Band bottom of a tetragonal array of quantum dots with space group P4₂/n

A particle in the infinite continuum has H = −∇²/(4π²) + V. The cell is spanned by perpendicular vectors of lengths 1, 1 and 0.8. With centres in fractional coordinates, V = −1 in cubes of side 0.18 (parallel to the axes) centred at (0, 0.1, 0.3), (0, 0.9, 0.7), (0.1, 1/2, 0.2), (0.4, 0, 0.2), (1/2, 0.4, 0.3), (1/2, 0.6, 0.7), (0.6, 0, 0.8) and (0.9, 1/2, 0.8); and V = 0 elsewhere. Bound its least energy E₀.

Bounds are rounded outwards (lower ones down, upper ones up), and each term in a sum's upper bound is rounded up. Percentage widths come from the printed numbers.

The cubes fill f = 8×0.18³/0.8 ≈ 0.05832 of the cell. So ⟨V⟩ ≈ −0.058320, its variance is σ² ≈ 0.0549187776, and −1 ≤ E₀ ≤ −0.05832. Wave vectors are listed in the reciprocal basis, so exp(2πi G·r) is periodic for integers G = (h, j, l), and |G|² = h² + j² + 1.5625l². The ground state is periodic, and every wave but the constant has kinetic energy t = |G|² ≥ 1. Temple's bound is ⟨V⟩ − σ²/(1 − 1 − ⟨V⟩) ≥ −1.000, no better than min V. Capping all those t at 1 lowers H to 1 + V minus the projector on the constant. So E is a lower bound if 1 + V − E is positive, with harmonic mean at least 1. At E = −0.2415 that mean is 1/(0.05832/0.2415 + 0.94168/1.2415) ≈ 1.000008.

The Fourier coefficients are V(G) = V f F S, where F is the product of sin x/x at x = π × side × each Cartesian component of G, and S is the mean of exp(−2πi G·r) over the centres. Let w sum |V(G)|² over a set of equivalent G, so that by Parseval the w total σ². Among the first shells, it vanishes for (1, 0, 0), (0, 0, 1), (1, 1, 0), (2, 1, 0) and (1, 2, 0). Off the constant, H ≥ t − 1, so by the Schur complement any E below 0 with Σ w/(t − 1 − E) ≤ ⟨V⟩ − E is a lower bound. Try E = −0.07142, with F and w calculated from unrounded values:

G | count | t | F | S | w | w/(t − 0.92858) ≤
(1, 0, 1) | 8 | 2.5625 | 0.871 | −0.280 | 0.0016112 | 0.000987
(1, 1, 1) | 8 | 3.5625 | 0.825 | −0.25 | 0.001157 | 0.000440
(2, 0, 0) | 4 | 4 | 0.800 | 0.655 | 0.003730 | 0.001215

The remaining 0.04842, or 88% of σ², has t ≥ 5.5625 and adds at most 0.010450. The total, 0.013092, is under ⟨V⟩ − E ≥ 0.013099, so E₀ ≥ −0.07142, which beats −0.2415.

Now keep all waves below t = Λ, and write [g] for a function's matrix in them. Schur's bound subtracts ([V²] − [V]²)/(Λ − 1 − E) from [V]. Capping the kinetic energy at Λ replaces [V] by [1/(Λ + V − E)]⁻¹ − Λ + E, since a positive g is at least [1/g]⁻¹. Either way, E is a lower bound if t plus that matrix has no eigenvalue below E.

waves | Λ | Ritz (upper) | Schur | capped | width/(⟨V⟩ − E₀) | time
1 | 1 | −0.05 | −0.27 | −0.25 | 3591% | 3 ms
19 | 3.56 | −0.058 | −0.080 | −0.079 | 377% | 3 ms
47 | 6.25 | −0.0602 | −0.0700 | −0.0697 | 171% | 5 ms
153 | 13 | −0.0629 | −0.0658 | −0.0657 | 50% | 26 ms
395 | 24.25 | −0.06377 | −0.06468 | −0.06466 | 16% | 0.2 s
1011 | 45 | −0.06389 | −0.06429 | −0.06429 | 7.2% | 2.1 s

So −0.06429 ≤ E₀ ≤ −0.06389. The table's percentages take ⟨V⟩ − E₀ as 0.00557. From 153 waves on, the width falls about as Λ^−1.6. The Ritz state has kinetic energy 0.0061, and 7.0% of its weight in the cubes, which fill 5.8%.

Second-order perturbation theory has Σw/t ≈ 0.000629 + 0.000325 + 0.000933, plus at most 0.008705. Its energy, in [−0.06892, −0.06020], isn't placed on either side of E₀ by these bounds.

At other strengths:

V scaled by | ⟨V⟩ | capped, one wave | E₀ from 395 waves
−1 | 0.05832 | 0.02959 | [0.05303, 0.05368]
0.25 | −0.01458 | −0.01897 | [−0.014949, −0.014900]
1 | −0.05832 | −0.24150 | [−0.06466, −0.06377]
4 | −0.23328 | −3.07585 | [−0.374, −0.348]